⁹⁵Zr in the d5/2–s1/2–d3/2–g7/2 shell model with pairing and quadrupole forces, spin 1/2

⁹⁵Zr is modelled as five neutrons outside an inert ⁹⁰Zr core, in the finite basis of the orbits 1d5/2, 2s1/2, 1d3/2 and 0g7/2 at ε = 0, 1.2, 2 and 2.2 MeV. They interact only through pairing of time-reversed states, with G = 0.2 MeV (so that a J = 0 pair in one orbit gains (j + ½)G), and the force −0.02 MeV·(r₁r₂/b²)² P₂(cos θ₁₂) between distinct nucleons, for oscillator orbitals of length b. Bound E, the lowest of the 107 levels with spin I = 1/2.

Bounds are rounded outwards (lower ones down, upper ones up). Gaps come from the printed numbers, and each set of other percentages is rounded to sum to 100%, counting any unlisted rest.

Some diagonal elements of the interaction V, in MeV:
d5/2–d5/2, J = 0, 2, 4: −0.74, −0.01, 0.07
d5/2–s1/2, J = 2, 3: −0.02, 0.11
d5/2–d3/2, J = 1…4: −0.09, −0.01, 0.10, −0.02
s1/2–s1/2, J = 0: −0.20
s1/2–d3/2, J = 1, 2: 0.11, 0.02
d3/2–d3/2, J = 0, 2: −0.52, 0.07
Between J = 0 pairs in d5/2, s1/2, d3/2, g7/2, V ≈ [−0.74, −0.54, −0.53, −0.70; −0.54, −0.20, −0.44, −0.40; −0.53, −0.44, −0.52, −0.70; −0.70, −0.40, −0.70, −0.94].

Average over all determinants of (d5/2)⁵. Pair counts times means of the unrounded V are 10·(−0.012) for d5/2–d5/2. With Σε = 0, this centroid, taken without regard to spin, is −0.12.

H is the sum over 10 pairs of V + (ε₁ + ε₂)/4, whose lowest eigenvalues are at least −1.758 (J = 0), −0.070 (J = 2), 0.054 (J = 4) and 0.241 (J = 2). So E ≥ 10·(−1.758) ≥ −17.58. By Sasaki's bound one pair state holds at most (5 − 1)/2 = 2 pairs, so filling the multiplets gives E ≥ 2·(−1.758) + 8·(−0.070) ≥ −4.08.

Minimizing ⟨H⟩ over two-body density matrices that obey necessary conditions gives a lower bound. Coupled to good angular momentum, the matrix has 94 entries, with ⟨I²⟩ = 3/4. D, Q and G require ⟨O†O⟩ ≥ 0 for O = aa, a†a† and a†a, and T1 and T2 require ⟨O†O + OO†⟩ ≥ 0 for a†a†a† and a†a†a, in blocks labelled by the rank of O. Where a row's optimum clearly violates a block not yet imposed, one is named.
conditions | blocks, largest size | E ≥ | gap | violated eigenvalue | time
D | 7, 8 | −10.08 | 441% | G(1): −1.2 | 30 ms
DQ | 14, 8 | −10.08 | 441% | G(1): −1.2 | 70 ms
DG | 15, 13 | −1.29 | 65% | T2(1/2): −0.019 | 0.1 s
DQG | 22, 13 | −1.29 | 65% | T2(1/2): −0.019 | 0.1 s
+T1 | 31, 28 | −1.28 | 65% | T2(1/2): −0.014 | 0.3 s
+T2 | 41, 89 | −1.23 | 63% | – | 3 s
From above, diagonalization (1,651 states, 0.2 s) gives 0.24. So −1.23 ≤ E ≤ 0.24 MeV, with the lower bound from the +T2 row, whose own certificate isn't printed. Gaps to that upper bound are shares of 2.34 MeV, the depth of V's lowest eigenvalue.

In the trial state, the DQG certificate's squares make up its gap of 1.53 MeV (G 92%, D 8%). Of its 8 G blocks, these matter most. Listed, from unrounded values, are the lowest eigenvalue at the DQ optimum, the MeV lost if the block is dropped, its squares' value in the trial state, and the main transitions in its leading square.
block | eigenvalue | loss | value | transitions
(1) | −1.16 | 0.24 | 0.44 | 44% g7/2→g7/2, 22% d5/2→d5/2, 17% s1/2→s1/2
(3) | −0.88 | 0.20 | 0.12 | 52% g7/2→g7/2, 14% d3/2→d3/2, 11% g7/2→d3/2
(2) | −0.88 | 0.066 | 0.54 | 46% d3/2→d5/2, 14% s1/2→d5/2, 13% g7/2→d3/2
(4) | −0.57 | 0.013 | 0.30 | 43% g7/2→s1/2, 20% d3/2→d5/2, 18% g7/2→d5/2

The orbits' occupations (uncertified), and the number of pairs in the fullest J = 0 state:
optimum | d5/2 | s1/2 | d3/2 | g7/2 | pairs
DQ | 2.32 | 0.78 | 0.68 | 1.22 | 6.93
DQG | 4.37 | 0.21 | 0.18 | 0.24 | 1.50
+T1 | 4.31 | 0.23 | 0.19 | 0.27 | 1.54
+T2 | 4.40 | 0.21 | 0.16 | 0.23 | 1.49
diagonalization | 3.77 | 1.00 | 0.10 | 0.14 | 1.39

With ⟨H⟩ ≤ 0.24 added, the last rung proves that the lowest state has, on average, 2.42 to 4.75 nucleons in d5/2, 0.00 to 1.62 in s1/2, 0.00 to 1.45 in d3/2 and 0.00 to 1.64 in g7/2. So d5/2 holds at least 0.25 fewer than the 5 of simple filling.